Handy–Bessis bounds for a symmetric top in the potential 4 cos θ, with M = 1 and K = 2

A symmetric top, whose axis is at an angle θ to a field, has H = J² + V with V = 4 cos θ. Energies are in units of the rotational constant B, and leave out the constant (A − B)K². The angular momentum is M = 1 about the field and K = 2 about the axis, and J is not truncated. Bound the lowest level of this sector, E₀.

Bounds, including derived ones, are rounded outwards (lower ones down, upper ones up). Widths and widening factors come from the printed numbers, and keep two significant digits.

Let z = cos θ, with a prime for d/dz. The lowest state has no node, so μₜ = ∫zᵗ Gψ dz, with G = (1 − z)^(1/2) (1 + z)^(3/2), are the moments of a positive measure. For a test function Gh, (H − E)Gh = GR with
  R = (z² − 1)h″ + (6z − 2)h′ + (4z + 6 − E)h.
At E = E₀, ∫GRψ dz = 0. Taking h = zᵗ gives
  4μₜ₊₁ + [(t + 2)(t + 3) − E]μₜ − 2tμₜ₋₁ − t(t − 1)μₜ₋₂ = 0
With μ₀ = 1, in terms of E alone,
  μ₁ = −1.5 + 0.25E
  μ₂ = (80 − 18E + E²)/16
  μ₃ = (−1664 + 456E − 38E² + E³)/64
  μ₄ = (51264 − 15680E + 1620E² − 68E³ + E⁴)/256
  μ₅ = (−2190976 + 720960E − 84744E² + 4508E³ − 110E⁴ + E⁵)/1024

Their Hankel matrix must be positive, also when weighted by 1 − z². For instance,
  μ₂ − μ₁² = 2.75 − 0.375E ≥ 0
  μ₂μ₄ − μ₃² = (666112 − 329792E + 64352E² − 6148E³ + 284E⁴ − 5E⁵)/2048 ≥ 0
Where that fails, some h has R > 0, which the integral above forbids at E₀. At E = 6.944,
  h = −z³ + 6z² − 20z + 29.5
  h′ = −3z² + 12z − 20
  h″ = −6z + 12
  R = −4z⁴ + 0.944z³ + 4.336z² − 1.12z + 0.152
R is positive for −1 < z < 1, with minimum 0.081 at z ≈ 0.128. As h > 0 too, the local energy E + R/h exceeds E, and E₀ > 6.944 (Barta).
At E = 6.968,
  h = z³ − 6.6z² + 23z − 33.96
  h′ = 3z² − 13.2z + 23
  h″ = 6z − 13.2
  R = 4z⁴ − 3.368z³ − 0.0112z² + 0.296z + 0.07328
R is positive for −1 < z < 1, with minimum 0.037 at z ≈ 0.579. Here h < 0, so the local energy E + R/h is below E, and E₀ < 6.968.
The table has the best bounds found as more moments are used, each with an exactly checked h. Diagonalization guides the search for E. The interval's width is relative to the first excitation energy in this sector, E₁ − E₀ ≈ 5.71.

moments up to | matrix size | E₀ | width | seconds
z² | 2 | [4.8, 7.34] | 0.44 | 0.03
z⁴ | 3 | [6.949, 6.9667] | 0.0031 | 0.02
z⁶ | 4 | [6.963140, 6.963167] | 4.7×10⁻⁶ | 0.03
z⁸ | 5 | [6.96315948, 6.96315950] | 3.5×10⁻⁹ | 0.04

With moments up to z⁴: leaving out the matrix weighted by 1 − z² widens the interval to [−208.3, 6.9667], by a factor of 12000.

Perturbation theory about the free top multiplies its lowest state by 1 + h₁ + h₂ + …, with
  h₁ = −(2/3)z
  h₂ = (−4z + 36z²)/189
Its partial sums, of the terms as rounded, compare with the best bounds on E₀ as follows.

order | energy term | sum | (sum − nearer bound)/(E₁ − E₀)
0 and 1 | 22/3 ≈ 7.3333333 | 7.3333333 | 0.065
2 | −64/189 ≈ −0.3386243 | 6.9947090 | 0.0055
3 | −64/1701 ≈ −0.0376249 | 6.9570841 | −0.0011
4 | 2560/750141 ≈ 0.0034127 | 6.9604968 | −4.7×10⁻⁴
5 | ≈ 0.0025785 | 6.9630753 | −1.5×10⁻⁵
6 | ≈ 0.0002837 | 6.9633590 | 3.5×10⁻⁵

Let E* be the lowest level for M = 2. With test functions (1 + z)² h,
  R = (z² − 1)h″ + (6z − 4)h′ + (4z + 6 − E)h
  4μₜ₊₁ + [(t + 2)(t + 3) − E]μₜ − 4tμₜ₋₁ − t(t − 1)μₜ₋₂ = 0
  μ₁ = −1.5 + 0.25E
  μ₂ = (88 − 18E + E²)/16
  μ₃ = (−1920 + 480E − 38E² + E³)/64
At E = 8.384,
  h = −z³ + 6z² − 19.3z + 27.07
  h′ = −3z² + 12z − 19.3
  h″ = −6z + 12
  R = −4z⁴ + 2.384z³ + 4.496z² − 3.5088z + 0.66512
R is positive for −1 < z < 1, with minimum 0.028 at z ≈ 0.372. Also h > 0, so E* > 8.384.
At E = 8.403,
  h = z³ − 7z² + 24z − 34.14
  h′ = 3z² − 14z + 24
  h″ = 6z − 14
  R = 4z⁴ − 6.403z³ + 2.821z² − 0.232z + 0.03842
R is positive for −1 < z < 1, with minimum 0.015 at z ≈ 0.764. Here h < 0, so the local energy E + R/h is below E, and E* < 8.403.
Moments up to z⁸ put E* in [8.39921111, 8.39921113], and E* − E₀ in [1.43605161, 1.43605165].